Raising a lower bound one operator at a time: 6 electrons in 5 orbitals of 2-azetidinone with its C2–C3 bond stretched to 2.30 Å

2-azetidinone (C₃H₅NO, SMILES O=C1CCN1, with its heavy atoms numbered from the left), with its C2–C3 bond stretched from 1.53 to 2.30 Å. Bond lengths in Å: O–C2 1.18; C2–N 1.32. We keep 6 electrons in 5 delocalized RHF/6-31G orbitals, named by their main parts, and freeze the other 32. Filled in the mean field: 1 = π(O–C2) + π(C2–N), 2 = π(O–C2) − π(C2–N), 3 = σ(C2–C3). Empty: 4 = σ*(O–C2–C3), 5 = π*(O–C2–N).

Let a_p and b_p remove an up and a down electron from orbital p, and E_pq = a_p†a_q + b_p†b_q. Then H = Σ h_pq E_pq + ½ Σ (pq|rs) (E_pq E_rs − δ_qr E_ps) is defined by these rounded integrals, with h_pq = h_qp and (pq|rs) = (qp|rs) = (rs|pq). Any others are set to zero. That can drop small repulsion integrals, apart from their mean field, which we add to h. With that and the rounding, this H is only a model of the active space. Energies are in millihartree.
h11 = −2326, h22 = −2105, h33 = −1988, h44 = −1833, h55 = −1972, h15 = 115, h25 = −3, h34 = 308
(11|11) = 452, (11|22) = 419, (11|33) = 298, (11|44) = 345, (11|55) = 468, (22|22) = 465, (22|33) = 261, (22|44) = 296, (22|55) = 406, (33|33) = 468, (33|44) = 444, (33|55) = 349, (44|44) = 466, (44|55) = 397, (55|55) = 531
(12|12) = 167, (13|13) = 9, (14|14) = 9, (15|15) = 109, (24|24) = 3, (25|25) = 96, (34|34) = 147, (35|35) = 20, (45|45) = 21
(11|12) = 49, (11|15) = 3, (11|25) = 33, (11|34) = −92, (22|12) = −26, (22|15) = 59, (22|25) = −20, (22|34) = −58, (33|12) = −11, (33|15) = −64, (33|25) = −8, (33|34) = −15, (44|12) = 22, (44|15) = −52, (44|25) = 15, (44|34) = −36, (55|12) = 37, (55|15) = −53, (55|25) = 23, (55|34) = −126
(12|15) = 27, (12|25) = 122, (12|34) = −14, (13|14) = −8, (13|35) = −13, (13|45) = 12, (14|24) = 2, (14|35) = 11, (14|45) = −10, (15|25) = 23, (15|34) = 39, (25|34) = −7, (35|45) = −19

E₀ is the lowest energy of this finite-basis H for 6 electrons with total spin 0. ⟨H⟩ is linear in the moments γ_pq = ⟨E_pq⟩ and Γ(pq|rs) = ⟨E_pq E_rs⟩ − δ_qr γ_ps, the spin-free one- and two-electron reduced density matrices (RDMs). As H is real, we can take the state to be real, with γ_pq = γ_qp and Γ(pq|rs) = Γ(rs|pq) = Γ(qp|sr). Minimizing ⟨H⟩ over all values of the moments that meet a chosen set of necessary conditions is a semidefinite program, and gives a lower bound (the variational 2-RDM method, or bootstrap).

Our operators are the excitations E_pq, the triplet excitations M_pq = √6 b_p†a_q, the singlet pairs S_pq = b_q a_p + b_p a_q, the triplet pairs T_pq = √6 a_q a_p, the hole pairs S† and T†, and c_p = √2 a_p and c†. The square roots only clear fractions. Averaging a state over all directions of its spin leaves γ and Γ unchanged, so we always do so, for trial states too. Then γ and Γ determine the averages of our operators' products. Normal ordering gives
⟨E_pq†E_rs⟩ = δ_pr γ_qs + Γ(qp|rs)
⟨M_pq†M_rs⟩ = 3δ_pr γ_qs − Γ(qp|rs) − 2Γ(qs|rp)
⟨S_pq†S_rs⟩ = Γ(pr|qs) + Γ(ps|qr)
⟨T_pq†T_rs⟩ = Γ(pr|qs) − Γ(ps|qr)
For holes, add 2δ_pq w_rs + 2δ_rs w_pq − δ_ps w_rq − δ_rq w_ps to each Γ(pq|rs), where w = δ − γ.

The N-representability conditions that we impose are:
- Sum rules, two for the number of electrons and one for the total spin: Σ γ_pp = 6, Σ_r Γ(pq|rr) = 5γ_pq and Σ_r Γ(pr|rq) = −γ_pq.
- Box bounds: 0 ≤ γ_pp ≤ 2, 0 ≤ Γ(pp|qq) ≤ 4, and any other γ is within ±1 and Γ within ±2.
- ⟨A†A⟩ ≥ 0 for each single operator A above.
- The square O†O has ⟨O†O⟩ ≥ 0 for every real combination O of the operators in a chosen basis, so that their moment matrix ⟨A†B⟩ is positive semidefinite. It has a block for each type of operator, and the constant 1 counts as type E. Complete blocks give the P (S, T), Q (S†, T†) and G (E, M) conditions.

This H is small enough to diagonalize, so we do that first. To make a trial state, we take the main kets of the exact lowest state, and optimize and round their amplitudes. This trial state, which we don't normalize, gives an upper bound. In its kets, pq creates the singlet pair a_p†b_q† + a_q†b_p†, and pp creates a_p†b_p†.
ψ = 200|11 22 33⟩ − 44|11 22 44⟩ − 19|11 33 55⟩ − 17|22 33 55⟩ + 6|12 33 55⟩ − 6|15 22 33⟩ + 5|13 22 45⟩ + 5|22 44 55⟩ + 4|11 44 55⟩ − 3|11 22 55⟩ + 2|11 25 44⟩ − 2|11 34 55⟩ − 2|12 44 55⟩ − 2|15 22 34⟩ + 2|15 22 44⟩
Its energy is U ≈ −7949.343, and its correlation energy, counted from its first ket, is 56. The orbitals hold 1.98, 1.98, 1.90, 0.10 and 0.04 electrons. By the gap we mean U minus the lower bound, and by a gain or loss a rise or fall of the lower bound. We also solve with complete blocks beforehand, and use that bound and E₀ to judge our progress and decide when to stop.

We start with the operators that act only within orbitals {1, 3, 4, 5} or {2}:
Complete blocks: c, c†
Block E: all but E12, E21, E23, E24, E25, E32, E42 and E52
Block M: all but M12, M21, M23, M24, M25, M32, M42 and M52
Block S: all but S12, S23, S24 and S25
Block S†: all but S12†, S23†, S24† and S25†
Block T: all but T12, T23, T24 and T25
Block T†: all but T12†, T23†, T24† and T25†
The bound is then −9409.

At each step we look for single operators or small groups that would rule out the current minimizer, and shortlist them, mainly by cheap estimates that use ψ. We try each candidate by solving again, and keep the one that raises the bound most per operator. Those that we show or work through are picked afterwards: the winner, and a sample that favours large gains and violations. Choices are made before rounding, and ties or very near ties are broken arbitrarily. Gains, losses and computed bounds follow from the rounded gaps, so a very small gain or loss shows as zero. Moments, matrix entries, weights and other diagnostics are each rounded from unrounded values, so they can disagree in the last digits, or show as zero when small. Numbers are computed in floating point unless they are called proved. Proved bounds are rounded outwards, and the windows between them come from the printed numbers, as do percentages. By the minimizer we mean the optimal moments, taken near their analytic centre if they aren't unique.

The dual solution is a certificate: it writes ⟨H⟩ as the bound plus nonnegative terms, such as weighted squares. A term's slack is its value in ψ, so the slacks add up to the gap and show where the bound, or ψ, falls short. In a tight certificate, an operator's square can therefore have a large weight only if the operator nearly annihilates ψ. A certificate's split into squares isn't unique, so squares that we quote in different places can come from different splits.

Step 1. The gap is 1460. We try 35 candidates, and show 8.
Terms with most slack, taking at most one from each block: 100(2 − Γ(12|22)) has 201; 66(2 − Γ(12|33)) has 133.
(a) The minimizer has Γ(12|33) = 2 (−0.02 in ψ; coefficient −22 in ⟨H⟩, counting every term with this moment) and Γ(13|32) = 2 (0.01 in ψ; coefficient 0 in ⟨H⟩). For A = S13† and B = S23†,
⟨A†A⟩ = 2 − γ11 − γ33 + Γ(11|33) + Γ(13|31) = 0.02
⟨A†B⟩ = −γ12 + Γ(12|33) + Γ(13|32) = 4.05, ⟨B†B⟩ = 2 − γ22 − γ33 + Γ(22|33) + Γ(23|32) = 0.01
So O = A − B has ⟨O†O⟩ = −8.1, against 0.01 in ψ.
Adding S23† would constrain Γ(12|33), Γ(25|33), Γ(12|43), Γ(25|34) and Γ(13|32), whose box-bound terms have slack 133 + 59 + 56 + 28 + 8 = 284. It gains 183.
(b) The minimizer has Γ(12|51) = −2 (0.00 in ψ; coefficient 54 in ⟨H⟩), γ22 = 1.90, γ25 = −0.40, γ55 = 0.09, Γ(12|21) = −1.88 and Γ(15|51) = −0.03. For O = E12 + E15,
⟨O†O⟩ = [γ22 + Γ(12|21)] + [γ55 + Γ(15|51)] + 2[γ25 + Γ(12|51)] = 0.02 + 0.06 − 4.80 = −4.72, against 0.04 in ψ.
Adding E12 would constrain Γ(12|22), Γ(12|33), Γ(12|51), Γ(12|15) and 4 more, whose box-bound terms have slack 201 + 133 + 108 + 108 + 271 = 821. It gains 827.
(c) The minimizer has Γ(22|25) = 2 (0.00 in ψ; coefficient −40 in ⟨H⟩), Γ(22|22) = 1.86, Γ(22|55) = 0.06 and Γ(25|52) = −0.03. For O = M22 + M25,
⟨O†O⟩ = [3γ22 − 3Γ(22|22)] + [3γ55 − 2Γ(22|55) − Γ(25|52)] + 2[3γ25 − 3Γ(22|25)] = 0.12 + 0.18 − 14.40 = −14.10, against 0.1 in ψ.
Adding M25 would constrain Γ(12|51), Γ(22|25), Γ(11|25), Γ(15|25) and 7 more, whose box-bound terms have slack 108 + 107 + 104 + 89 + 356 = 764. It gains 582.
Gains from other candidates: E21 → 794; E32 → 7; M21 → 698; S25 → 408; S25† → 438.
We keep E12, which moves an electron from π(O–C2) − π(C2–N) to π(O–C2) + π(C2–N). Since E12 puts an electron into the nearly full π(O–C2) + π(C2–N), it nearly annihilates ψ, and its square averages to only 0.024 there. The new certificate has E12 in the square of E12 − 0.43 E22 + 0.15 E15 + 1.48 + …, with weight 175, and its cross terms with E12 supply all of the coefficient 54 of Γ(12|51) in ⟨H⟩.

Step 2. The gap is 633. We try 31 candidates, and show 11.
Terms with most slack: 61(2 − Γ(22|25)) has 123; 45(2 + Γ(11|25)) has 89.
(a) The minimizer has Γ(15|52) = −2 (0.01 in ψ; coefficient 46 in ⟨H⟩), Γ(25|43) = 2 (0.00 in ψ; coefficient −14 in ⟨H⟩), γ44 = 0.18, γ55 = 0.11, Γ(15|43) = 0.05, Γ(15|51) = −0.02, Γ(25|52) = −0.08 and Γ(34|43) = −0.07. For O = E25 + 0.7 E15 − 0.7 E34,
⟨O†O⟩ = [γ55 + Γ(25|52)] + 0.49[γ55 + Γ(15|51)] + 0.49[γ44 + Γ(34|43)] + 1.4Γ(15|52) − 1.4Γ(25|43) − 0.98Γ(15|43) = 0.03 + 0.04 + 0.05 − 2.80 − 2.80 − 0.05 = −5.53, against 0.07 in ψ.
Adding E25 would constrain Γ(22|25), Γ(11|25), Γ(15|25), Γ(15|52) and 5 more, whose box-bound terms have slack 123 + 89 + 89 + 84 + 197 = 582. It gains 595.
(b) The minimizer has Γ(22|25) = 2 (0.00 in ψ; coefficient −40 in ⟨H⟩) and Γ(15|25) = −2 (−0.06 in ψ; coefficient 46 in ⟨H⟩). For A = M15, B = M22 and C = M52,
⟨A†A⟩ = 3γ55 − 2Γ(11|55) − Γ(15|51) = 0.25
⟨A†B⟩ = −2Γ(12|25) − Γ(15|22) = 0.17, ⟨B†B⟩ = 3γ22 − 3Γ(22|22) = 0.15
⟨A†C⟩ = −3Γ(15|25) = 6, ⟨B†C⟩ = −3Γ(22|25) = −6, ⟨C†C⟩ = 3γ22 − 2Γ(22|55) − Γ(25|52) = 5.46
So O = A − B − C has ⟨O†O⟩ = −18, against 5.6 in ψ.
Adding M52 would constrain Γ(22|25), Γ(11|25), Γ(15|25), Γ(15|52) and 5 more, whose box-bound terms have slack 123 + 89 + 89 + 84 + 197 = 582. It gains 251.
(c) The minimizer has Γ(11|25) = −2 (−0.01 in ψ; coefficient 66 in ⟨H⟩), Γ(11|22) = 3.65, Γ(11|55) = 0.04, Γ(12|21) = −1.82 and Γ(12|51) = 0.39. For O = T15 + 0.4 T12,
⟨O†O⟩ = [Γ(11|55) − Γ(15|51)] + 0.16[Γ(11|22) − Γ(12|21)] + 0.8[Γ(11|25) − Γ(12|51)] = 0.06 + 0.88 − 1.91 = −0.97, against 1.0 in ψ.
Adding T12 would constrain Γ(11|25), whose box-bound term has slack 89. It gains 52.
Gains from other candidates: E32 → 8; M24 → 30; M25 → 416; M32 → 90; S25 → 241; S23† → 24; T24 → 0; T24† → 0.
We keep E25, which moves an electron from π*(O–C2–N) to π(O–C2) − π(C2–N). Since E25 puts an electron into the nearly full π(O–C2) − π(C2–N), it nearly annihilates ψ, and its square averages to only 0.020 there. The new certificate has E25 in the square of E12 + 0.88 E25 + 0.2 E15 + 1.63 + …, with weight 130, and its cross terms with E25 supply all of the coefficient 46 of Γ(15|52) in ⟨H⟩.

Step 3. The gap is 38.2. We try 27 candidates, and show 12.
(a) The minimizer has Γ(13|32) = 1.68 (0.01 in ψ; coefficient 0 in ⟨H⟩). For A = S13† and B = S23†,
⟨A†A⟩ = 2 − γ11 − γ33 + Γ(11|33) + Γ(13|31) = 0.02
⟨A†B⟩ = −γ12 + Γ(12|33) + Γ(13|32) = 1.79, ⟨B†B⟩ = 2 − γ22 − γ33 + Γ(22|33) + Γ(23|32) = 0.05
So O = A − B has ⟨O†O⟩ = −3.5, against 0.01 in ψ.
Adding S23† gains 7.0.
(b) The minimizer has Γ(14|24) = −2 (0.00 in ψ; coefficient 4 in ⟨H⟩), γ11 = 1.94, γ44 = 0.12, Γ(11|44) = 0.22, Γ(14|41) = −0.11, Γ(22|44) = 0.16 and Γ(24|42) = −0.08. For O = M24 − 0.6 M41,
⟨O†O⟩ = [3γ44 − 2Γ(22|44) − Γ(24|42)] + 0.36[3γ11 − 2Γ(11|44) − Γ(14|41)] + 3.6Γ(14|24) = 0.12 + 1.98 − 7.20 = −5.10, against 2.0 in ψ.
Adding M24 would constrain Γ(14|42) and Γ(14|24), whose box-bound terms have slack 8.0 + 8.0 = 16.0. It gains 15.2.
Gains from other candidates: E23 → 6.4; E24 → 14.8; E32 → 6.5; E42 → 8.4; M12 → 11.1; M21 → 12.0; M42 → 7.4; S24 → 7.8; T23† → 6.4; T25† → 3.1.
We keep M24, which moves an electron from σ*(O–C2–C3) to π(O–C2) − π(C2–N) and flips its spin.

In tables, O combines the new operators, and perhaps some already in the basis, so that its square has a negative average at the minimizer.

Step 4. The gap is 22.97. We try 26 candidates, and show 8.
Slack in each block or other part of the certificate, leaving out any that rounds to zero: single operators 0.4, E 16.4, M 2.2, S 0.5, S† 2.0, T† 0.2, c† 1.3.
Terms with most slack: the square of E12 + 0.78 E25 − 0.42 E22 + 1.55 + … with weight 147 has 12.
The off-diagonal moments that lower the minimizer's energy most, relative to ψ, are Γ(12|25) = −0.03 (0.05 in ψ; coefficient 244 in ⟨H⟩), Γ(11|25) = −0.21 (−0.01 in ψ; coefficient 66 in ⟨H⟩) and Γ(15|25) = −0.31 (−0.06 in ψ; coefficient 46 in ⟨H⟩).
The minimizer has γ55 = 0.12 (0.04 in ψ) and γ12 = 0.06 (−0.01 in ψ; coefficient 0 in ⟨H⟩). For A = T15† and B = T25†,
⟨A†A⟩ = 6 − 3γ11 − 3γ55 + Γ(11|55) − Γ(15|51) = 0
⟨A†B⟩ = −3γ12 + Γ(12|55) − Γ(15|52) = −0.26, ⟨B†B⟩ = 6 − 3γ22 − 3γ55 + Γ(22|55) − Γ(25|52) = 0.03
So O = A + 0.9B has ⟨O†O⟩ = −0.44, against 0.003 in ψ.
Adding T25† gains 3.08.
Other candidates:
add | O | ⟨O†O⟩ | in ψ | gain
E21 | E21 − 0.9 E34 | −0.29 | 0.10 | 4.64
M12 | M33 − 0.9 M12 | −0.90 | 0.060 | 3.31
M21 | M33 − 0.9 M21 | −0.89 | 0.055 | 4.84
S12† | S12† − 0.8 S22† | −0.29 | 0.008 | 4.59
S23† | S13† + 0.9 S23† | −0.44 | 0.011 | 2.52
T12† | T12† − T15† | −0.062 | 0.0035 | 0.14
T23† | T13† − 0.9 T23† | −0.53 | 0.003 | 2.85
We keep M21, which moves an electron from π(O–C2) + π(C2–N) to π(O–C2) − π(C2–N) and flips its spin.

Step 5. The gap is 18.13. We try 25 candidates, and show 7.
The minimizer has γ55 = 0.10 (0.04 in ψ). For A = T15† and B = T25†,
⟨A†A⟩ = 6 − 3γ11 − 3γ55 + Γ(11|55) − Γ(15|51) = 0
⟨A†B⟩ = −3γ12 + Γ(12|55) − Γ(15|52) = −0.034, ⟨B†B⟩ = 6 − 3γ22 − 3γ55 + Γ(22|55) − Γ(25|52) = 0.02
So O = A + 0.7B has ⟨O†O⟩ = −0.038, against 0.0035 in ψ.
Adding T25† gains 0.10.
Other candidates:
add | O | ⟨O†O⟩ | in ψ | gain
E42 | E14 + 0.5 E35 + 0.2 E42 | −0.041 | 0.079 | 0.46
E52 | E15 + 0.8 E25 + 0.3 E52 + 0.2 E51 | −0.11 | 0.10 | 7.58
M25 | M25 − 0.8 M33 + 0.8 M44 | −0.65 | 0.080 | 2.47
S12† | S12† + 0.2 S55† + 0.1 S44† | −0.17 | 0.15 | 6.50
S23† | S23† + S35† | −0.087 | 0.10 | 0.15
T23† | T23† + 0.8 T14† + 0.7 T35† | −0.42 | 0.10 | 1.93
We keep E52, which moves an electron from π(O–C2) − π(C2–N) to π*(O–C2–N). To see why E25 and E52 go together, note that E25|11 33 55⟩ = E52|11 22 33⟩. These kets have amplitudes −19 and 200 in ψ, so they cancel in E25 + 0.095 E52. Its square averages to 0.0027 in ψ, against 0.020 for E25 alone.

Step 6. The gap is 10.55. We try 23 candidates, and show 11.
Slack by part: single operators 0.4, E 7.9, M 1.3, S 0.4, S† 0.4, T† 0.2.
(a) The minimizer has Γ(12|34) = 0.25 (0.00 in ψ; coefficient −28 in ⟨H⟩) and Γ(14|32) = −0.11 (0.00 in ψ; coefficient 0 in ⟨H⟩). For A = T13† and B = T24†,
⟨A†A⟩ = 6 − 3γ11 − 3γ33 + Γ(11|33) − Γ(13|31) = 0.01
⟨A†B⟩ = Γ(12|34) − Γ(14|32) = 0.36, ⟨B†B⟩ = 6 − 3γ22 − 3γ44 + Γ(22|44) − Γ(24|42) = 0.02
So O = A − B has ⟨O†O⟩ = −0.69, against 0.060 in ψ.
Adding T24† gains 2.23.
(b) The minimizer has Γ(23|35) = −0.074 (0.00 in ψ; coefficient 0 in ⟨H⟩), γ22 = 1.97, γ25 = 0.000, γ55 = 0.071, Γ(23|32) = −1.88 and Γ(35|53) = −0.054. For O = E35 + 0.6 E32,
⟨O†O⟩ = [γ55 + Γ(35|53)] + 0.36[γ22 + Γ(23|32)] + 1.2[γ25 + Γ(23|35)] = 0.017 + 0.032 − 0.089 = −0.040, against 0.034 in ψ.
Adding E32 gains 0.05.
Gains from other candidates: E21 → 3.25; M23 → 2.55; M42 → 0.37; M52 → 0.60; S23 → 0.03; S24† → 2.00; S25† → 0.49; T23† → 1.27; T25† → 0.04.
We keep E21, which moves an electron from π(O–C2) + π(C2–N) to π(O–C2) − π(C2–N).

Step 7. The gap is 7.30. We try 22 candidates, and show 8.
(a) The minimizer has Γ(24|35) = −0.45 (0.00 in ψ; coefficient 0 in ⟨H⟩). For A = M25, B = M34, C = M43 and D = M52,
⟨A†A⟩ = 3γ55 − 2Γ(22|55) − Γ(25|52) = 0.07
⟨A†B⟩ = −2Γ(23|45) − Γ(25|43) = 0.01, ⟨B†B⟩ = 3γ44 − 2Γ(33|44) − Γ(34|43) = 0.30
⟨A†C⟩ = −2Γ(24|35) − Γ(25|34) = 0.83, ⟨B†C⟩ = −3Γ(34|34) = 1.28, ⟨C†C⟩ = 3γ33 − 2Γ(33|44) − Γ(34|43) = 5.67
⟨A†D⟩ = −3Γ(25|25) = 0.63, ⟨B†D⟩ = −2Γ(24|35) − Γ(25|34) = 0.83, ⟨C†D⟩ = −2Γ(23|45) − Γ(25|43) = 0.01, ⟨D†D⟩ = 3γ22 − 2Γ(22|55) − Γ(25|52) = 5.77
So O = A + 0.9B − 0.3C − 0.2D has ⟨O†O⟩ = −0.67, against 0.14 in ψ.
Adding M25 and M52 gains 2.50, and separately they gain 0.77 and 0.74.
(b) The minimizer has Γ(14|24) = −0.20 (0.00 in ψ; coefficient 4 in ⟨H⟩). For A = S12†, B = S33† and C = S44†,
⟨A†A⟩ = 2 − γ11 − γ22 + Γ(11|22) + Γ(12|21) = 0
⟨A†B⟩ = 2Γ(13|23) = 0, ⟨B†B⟩ = 4 − 4γ33 + 2Γ(33|33) = 0.19
⟨A†C⟩ = 2Γ(14|24) = −0.40, ⟨B†C⟩ = 2Γ(34|34) = −0.85, ⟨C†C⟩ = 4 − 4γ44 + 2Γ(44|44) = 3.78
So O = A + 0.8B + 0.3C has ⟨O†O⟩ = −0.19, against 0.065 in ψ.
Adding S12† gains 1.48.
Gains from other candidates: E24 → 0.45; M25 → 0.77; M42 → 0.40; S23† → 0.10; S25† → 0.75; T23† → 0.38.
We keep S12†, which puts a singlet pair into π(O–C2) + π(C2–N) and π(O–C2) − π(C2–N). Note that S12†|12 33 55⟩ = −S55†|11 22 33⟩. These kets have amplitudes 6 and 200 in ψ, so they cancel in S12† + 0.03 S55†. Its square averages to 0.000043 in ψ, against 0.0037 for S12† alone. The new certificate has S12† in the square of S12† + 0.18 S15† + 0.07 S11† + 0.05 S55† + …, with weight 85, and its cross terms with S12† supply 15 of the coefficient 46 of Γ(15|25) in ⟨H⟩.

Step 8. The gap is 5.82. We try 23 candidates, and show 11.
Slack by part: single operators 0.2, E 3.7, M 0.9, S 0.4, S† 0.5, T† 0.1.
(a) The minimizer has Γ(22|25) = 0.012 (−0.002 in ψ; coefficient −40 in ⟨H⟩) and Γ(11|22) = 3.887 (3.918 in ψ). For A = S12†, B = S25† and C = S22†,
⟨A†A⟩ = 2 − γ11 − γ22 + Γ(11|22) + Γ(12|21) = 0.006
⟨A†B⟩ = −γ15 + Γ(12|25) + Γ(15|22) = −0.015, ⟨B†B⟩ = 2 − γ22 − γ55 + Γ(22|55) + Γ(25|52) = 0.013
⟨A†C⟩ = −2γ12 + 2Γ(12|22) = 0.016, ⟨B†C⟩ = −2γ25 + 2Γ(22|25) = 0.024, ⟨C†C⟩ = 4 − 4γ22 + 2Γ(22|22) = 0.05
So O = A + B − 0.6C has ⟨O†O⟩ = −0.041, against 0.0035 in ψ.
Adding S25† gains 1.09.
(b) The minimizer has Γ(24|35) = −0.54 (0.00 in ψ; coefficient 0 in ⟨H⟩), γ22 = 1.97, γ55 = 0.06, Γ(24|42) = −0.09 and Γ(35|53) = −0.04. For O = E35 + 0.3 E42,
⟨O†O⟩ = [γ55 + Γ(35|53)] + 0.09[γ22 + Γ(24|42)] + 0.6Γ(24|35) = 0.020 + 0.169 − 0.324 = −0.135, against 0.17 in ψ.
Adding E42 gains 0.24.
(c) The minimizer has Γ(24|35) = −0.54 (0.00 in ψ; coefficient 0 in ⟨H⟩). For A = M34, B = M43 and C = M52,
⟨A†A⟩ = 3γ44 − 2Γ(33|44) − Γ(34|43) = 0.30
⟨A†B⟩ = −3Γ(34|34) = 1.28, ⟨B†B⟩ = 3γ33 − 2Γ(33|44) − Γ(34|43) = 5.66
⟨A†C⟩ = −2Γ(24|35) − Γ(25|34) = 1.02, ⟨B†C⟩ = −2Γ(23|45) − Γ(25|43) = 0.01, ⟨C†C⟩ = 3γ22 − 2Γ(22|55) − Γ(25|52) = 5.81
So O = A − 0.2B − 0.2C has ⟨O†O⟩ = −0.16, against 0.24 in ψ.
Adding M52 gains 0.16.
Gains from other candidates: E23 → 0.00; M23 → 0.03; M25 → 0.79; M25 and M52 → 1.47; S12 → 0.33; T23† → 0.51; T24† → 0.00; T25† → 0.00.
We keep S25†, which puts a singlet pair into π(O–C2) − π(C2–N) and π*(O–C2–N).

Step 9. The gap is 4.73. We try 20 candidates, and show 10.
(a) The minimizer has Γ(24|35) = −0.41 (0.00 in ψ; coefficient 0 in ⟨H⟩) and Γ(12|33) = 0.003 (−0.020 in ψ; coefficient −22 in ⟨H⟩). For A = T23†, B = T13† and C = T45†,
⟨A†A⟩ = 6 − 3γ22 − 3γ33 + Γ(22|33) − Γ(23|32) = 0.03
⟨A†B⟩ = −3γ12 + Γ(12|33) − Γ(13|32) = 0.047, ⟨B†B⟩ = 6 − 3γ11 − 3γ33 + Γ(11|33) − Γ(13|31) = 0.01
⟨A†C⟩ = Γ(24|35) − Γ(25|34) = −0.46, ⟨B†C⟩ = Γ(14|35) − Γ(15|34) = 0.09, ⟨C†C⟩ = 6 − 3γ44 − 3γ55 + Γ(44|55) − Γ(45|54) = 5.59
So O = A − 0.8B + 0.1C has ⟨O†O⟩ = −0.089, against 0.049 in ψ.
Adding T23† gains 0.48.
(b) The minimizer has Γ(24|35) = −0.41 (0.00 in ψ; coefficient 0 in ⟨H⟩). For A = M25, B = M34, C = M43 and D = M52,
⟨A†A⟩ = 3γ55 − 2Γ(22|55) − Γ(25|52) = 0.06
⟨A†B⟩ = −2Γ(23|45) − Γ(25|43) = 0.01, ⟨B†B⟩ = 3γ44 − 2Γ(33|44) − Γ(34|43) = 0.29
⟨A†C⟩ = −2Γ(24|35) − Γ(25|34) = 0.77, ⟨B†C⟩ = −3Γ(34|34) = 1.28, ⟨C†C⟩ = 3γ33 − 2Γ(33|44) − Γ(34|43) = 5.68
⟨A†D⟩ = −3Γ(25|25) = 0.58, ⟨B†D⟩ = −2Γ(24|35) − Γ(25|34) = 0.77, ⟨C†D⟩ = −2Γ(23|45) − Γ(25|43) = 0.01, ⟨D†D⟩ = 3γ22 − 2Γ(22|55) − Γ(25|52) = 5.84
So O = A + B − 0.3C − 0.2D has ⟨O†O⟩ = −0.65, against 0.12 in ψ.
Adding M25 and M52 gains 0.74, and separately they gain 0.20 and 0.04.
Gains from other candidates: E24 → 0.39; M25 → 0.20; M52 → 0.04; S12 → 0.33; S25 → 0.06; S23† → 0.14; T25 → 0.07; T25† → 0.17.
We keep T23†, which puts a triplet pair into π(O–C2) − π(C2–N) and σ(C2–C3).

Step 10. The gap is 4.25. We try 19 candidates, and show 9.
Terms with most slack: the square of E13 + 0.54 E54 − 0.34 E45 − 0.17 E31 + … with weight 60 has 0.9; the square of M33 + 0.84 M44 + 0.63 M15 + 0.44 M34 + … with weight 35 has 0.29.
(a) The minimizer has Γ(13|32) = 0.016 (0.010 in ψ; coefficient 0 in ⟨H⟩) and Γ(12|33) = −0.014 (−0.020 in ψ; coefficient −22 in ⟨H⟩). For A = S23† and B = S13†,
⟨A†A⟩ = 2 − γ22 − γ33 + Γ(22|33) + Γ(23|32) = 0.006
⟨A†B⟩ = −γ12 + Γ(12|33) + Γ(13|32) = 0.016, ⟨B†B⟩ = 2 − γ11 − γ33 + Γ(11|33) + Γ(13|31) = 0.012
So O = A − 0.8B has ⟨O†O⟩ = −0.012, against 0.0049 in ψ.
Adding S23† gains 0.23.
(b) The minimizer has Γ(13|32) = 0.016 (0.010 in ψ; coefficient 0 in ⟨H⟩) and Γ(12|33) = −0.014 (−0.020 in ψ; coefficient −22 in ⟨H⟩). For A = M33, B = M21 and C = M12,
⟨A†A⟩ = 3γ33 − 3Γ(33|33) = 0.010
⟨A†B⟩ = −Γ(12|33) − 2Γ(13|32) = −0.018, ⟨B†B⟩ = 3γ11 − 2Γ(11|22) − Γ(12|21) = 0.061
⟨A†C⟩ = −Γ(12|33) − 2Γ(13|32) = −0.018, ⟨B†C⟩ = −3Γ(12|12) = −0.057, ⟨C†C⟩ = 3γ22 − 2Γ(11|22) − Γ(12|21) = 0.067
So O = A + 0.8B + 0.7C has ⟨O†O⟩ = −0.036, against 0.022 in ψ.
Adding M12 gains 0.28.
Gains from other candidates: E23 → 0.03; E24 → 0.01; M25 → 0.12; M25 and M52 → 0.41; S12 → 0.25; T25 → 0.01; T25† → 0.03.
We keep M12, which moves an electron from π(O–C2) − π(C2–N) to π(O–C2) + π(C2–N) and flips its spin. The new certificate has M12 in the square of M33 + 0.89 M12 + 0.71 M21 − 0.62 M15 + …, with weight 7.7, and its cross terms with M12 supply −14 of the coefficient −22 of Γ(12|33) in ⟨H⟩.

Step 11. The gap is 3.97. We try 16 candidates, and show 10.
add | O | ⟨O†O⟩ | in ψ | gain
E23 | E13 − 0.5 E23 + 0.5 E54 | −0.0023 | 0.010 | 0.01
E24 | E14 − 0.7 E24 + 0.7 E35 + 0.04 E53 | −0.0036 | 0.0027 | 0.01
M25 | M44 + 0.7 M15 − 0.6 M25 − 0.05 M51 | −0.016 | 0.021 | 0.09
M25, M52 | M44 − 0.9 M25 + 0.1 M52 | −0.024 | 0.018 | 0.29
M52 | M15 − 0.1 M51 − 0.04 M52 − 0.03 M43 | −0.0032 | 0.0022 | 0.12
S12 | S55 + 0.1 S11 + 0.1 S22 + 0.07 S12 + 0.03 S33 | −0.0050 | 0.0042 | 0.23
S25 | S44 − 0.8 S25 − 0.6 S15 + 0.2 S33 | −0.012 | 0.016 | 0.06
S23† | S13† − 0.7 S23† + 0.1 S45† | −0.010 | 0.0034 | 0.07
S24† | S13† − 0.3 S24† − 0.1 S35† + 0.08 S45† | −0.0013 | 0.0037 | 0.01
T24† | T13† − 0.8 T23† − 0.3 T14† + 0.3 T24† − 0.1 T35† − 0.02 T45† | −0.0013 | 0.0078 | 0.00
We keep S12, which takes a singlet pair from π(O–C2) + π(C2–N) and π(O–C2) − π(C2–N).

With 11 operators added, the bound is −7953.08 and the gap is 3.74. We stop here, because little is left to gain in this way.

Gains from completing one block: E → 0.08; M → 0.27; S → 0.04; S† → 0.12; T → 0.00; T† → 0.02.
Completing every block, which gives all of P, Q and G, would leave a gap of 3.26. Adding the T1 and T2 conditions as well, ⟨O†O + OO†⟩ ≥ 0 for every cubic O, would leave 0.487.

The sum-of-squares certificate for the conditions that we chose, rounded to rational numbers and verified in exact arithmetic, proves E₀ ≥ −7953.09. These are some of its main squares:
weight | operator | slack
182 | E15 + 0.26 E34 − 0.15 E33 + 0.45 + … | 0.21
159 | E25 − 0.16 E33 + 0.15 E12 + 0.43 + … | 0.45
155 | E34 + 0.51 E33 + 0.51 E44 − 1.35 + … | 0.58
99 | S22† + 0.53 S11† + 0.51 S15† + 0.14 S55† + … | 0.05
49 | S33† + 0.23 S44† + 0.14 S11† − 0.13 S15† + … | 0.10
31 | S55 + 0.3 S44 − 0.29 S34 − 0.12 S15 + … | 0.13
The sum E33 + E44 counts the electrons in σ(C2–C3) and σ*(O–C2–C3) together, and that number fluctuates much less than its parts: its variance is 0.0008 in ψ, against 0.18 for E33 alone.

With the trial state, we have proved −7953.09 ≤ E₀ ≤ −7949.34, a window of 3.75, or 6.7% of ψ's correlation energy. Our earlier diagonalization gave E₀ ≈ −7949.79, so the lower bound is off by 3.30 and the upper by 0.45.